Temple and Lehmann bounds for a Coulomb potential with core polarization in the s wave

In the continuum in three dimensions, H = −½∇² + V(r) in atomic units, with V(r) = −1/r − 3/(r² + 4)². Bound the lowest level E with ℓ = 0, using N-term polynomials in r times r e^(−r) or in r² times r e^(−0.35r²) as reduced radial functions. Errors are relative to the binding energy.

Bounds are rounded outwards (lower ones down, upper ones up), and Temple's parameter ρ is rounded down. Errors and the gap come from the printed numbers.

Temple's bound, E ≥ ⟨H⟩ − σ²/(ρ − ⟨H⟩) with σ² = ⟨H²⟩ − ⟨H⟩², follows from (H − E)(H − ρ) ≥ 0. It needs a ρ above ⟨H⟩ and no higher than the rest of this sector's spectrum. Interval arithmetic shows V ≥ −1.125/r. That Coulomb potential, a constant plus ½[−b/r] with b = 2.25, adds ½[−b²/(2n + 2)²] to that constant for n nodes. It therefore has its second level at ½[−(2.25/4)²] ≈ −0.1582, so take ρ = −0.16. For reference, node counting gives −0.594808562 < E < −0.594808561. The tables give the N-term Ritz upper bound, that state's variance and Temple bound, and Lehmann's lower bound. Brackets give errors from the middle of the node count's interval.

For u = r e^(−r), Hu/u = −0.5 − 3/(4 + r²)². ⟨1/(4 + r²)²⟩ ≈ 0.030479946, so ⟨H⟩ ≈ −0.59143984. The square is 0.25 + 3/(4 + r²)² + 9/(4 + r²)⁴, so ⟨H²⟩ ≈ 0.250000000 + 0.091439837 + 0.010854317 ≈ 0.35229415 and σ² ≈ 0.00249307. Temple subtracts 0.00249307/0.431440 ≈ 0.005778.
With u normalized and ru added, the matrices of 1, H and H² are S ≈ [[1, 1.5], [1.5, 3]], H ≈ [[−0.59144, −0.846759], [−0.846759, −1.13362]] and G ≈ [[0.352294, 0.51439], [0.51439, 1.38299]]. From the unrounded entries, Ritz's equation is λ² + 0.4902134λ − 0.06204560 ≈ 0. Lehmann's bound, the best Temple bound in the span, is the root below ρ of det(G − ρH − λ(H − ρS)), here λ² − 2.634932λ − 1.927124 ≈ 0.
N | Ritz | its σ² | its Temple bound | Lehmann
1 | −0.59143 (0.57%) | 0.00249 | −0.5973 (0.42%) | −0.5973 (0.42%)
2 | −0.59456 (0.042%) | 0.00315 | −0.6019 (1.2%) | −0.5964 (0.27%)
3 | −0.59468 (0.022%) | 0.00133 | −0.5978 (0.50%) | −0.59522 (0.069%)
4 | −0.594784 (0.0041%) | 0.000185 | −0.59521 (0.067%) | −0.594860 (0.0086%)
6 | −0.59480809 (0.000079%) | 0.0000276 | −0.594872 (0.011%) | −0.594828 (0.0033%)
8 | −0.59480823 (0.000056%) | 0.0000179 | −0.594850 (0.0070%) | −0.5948136 (0.00085%)
At N = 8 (1.4 s), the Ritz state's innermost 1% of probability carries 87% of σ², and its outermost 1% carries under 1%. The node count's ρ = −0.136 would take Lehmann's bound to −0.5948131 (0.00076%).

For u = r e^(−0.35r²), Hu/u = −1/r + 1.05 − 0.245r² − 3/(4 + r²)². ⟨1/r⟩ = √70/(5√π) ≈ 0.9440697, ⟨r²⟩ = 15/7 ≈ 2.142857 and ⟨1/(4 + r²)²⟩ ≈ 0.03176200, so ⟨H⟩ ≈ −0.514356. The square is 1/r² − 2.1/r + 1.1025 + 0.49r − 0.5145r² + 0.060025r⁴ + 6/(r(4 + r²)²) − 6.3/(4 + r²)² + 1.47r²/(4 + r²)² + 9/(4 + r²)⁴, so ⟨H²⟩ ≈ 1.4000 − 1.9825 + 1.1025 + 0.6608 − 1.1025 + 0.4594 + 0.2219 − 0.2001 + 0.0685 + 0.0108 ≈ 0.6388 and σ² ≈ 0.3742. Temple subtracts 0.3742/0.3544 ≈ 1.056.
Adding r²u gives S ≈ [[1, 2.14286], [2.14286, 7.65306]], H ≈ [[−0.514356, −1.11339], [−1.11339, −1.26457]] and G ≈ [[0.63875, 0.866702], [0.866702, 3.14452]]. From the unrounded entries, Ritz's equation is λ² + 0.140233λ − 0.192473 ≈ 0. Lehmann's is λ² − 0.00649781λ − 2.00696 ≈ 0.
N | Ritz | its σ² | its Temple bound | Lehmann
1 | −0.514 (14%) | 0.374 | −1.571 (164%) | −1.571 (164%)
2 | −0.5144 (14%) | 0.370 | −1.559 (162%) | −1.414 (138%)
3 | −0.562 (5.5%) | 0.339 | −1.406 (136%) | −1.118 (88%)
4 | −0.564 (5.2%) | 0.3497 | −1.430 (140%) | −1.082 (82%)
6 | −0.5768 (3.0%) | 0.340 | −1.393 (134%) | −0.964 (62%)
8 | −0.582 (2.2%) | 0.3295 | −1.363 (129%) | −0.897 (51%)
At N = 8 (1.3 s), the Ritz state's innermost 1% of probability carries 82% of σ², and its outermost 1% carries 1%.

With ρ = −0.16, the tables give at best −0.5948136 ≤ E ≤ −0.59480823, a gap of 0.00090%.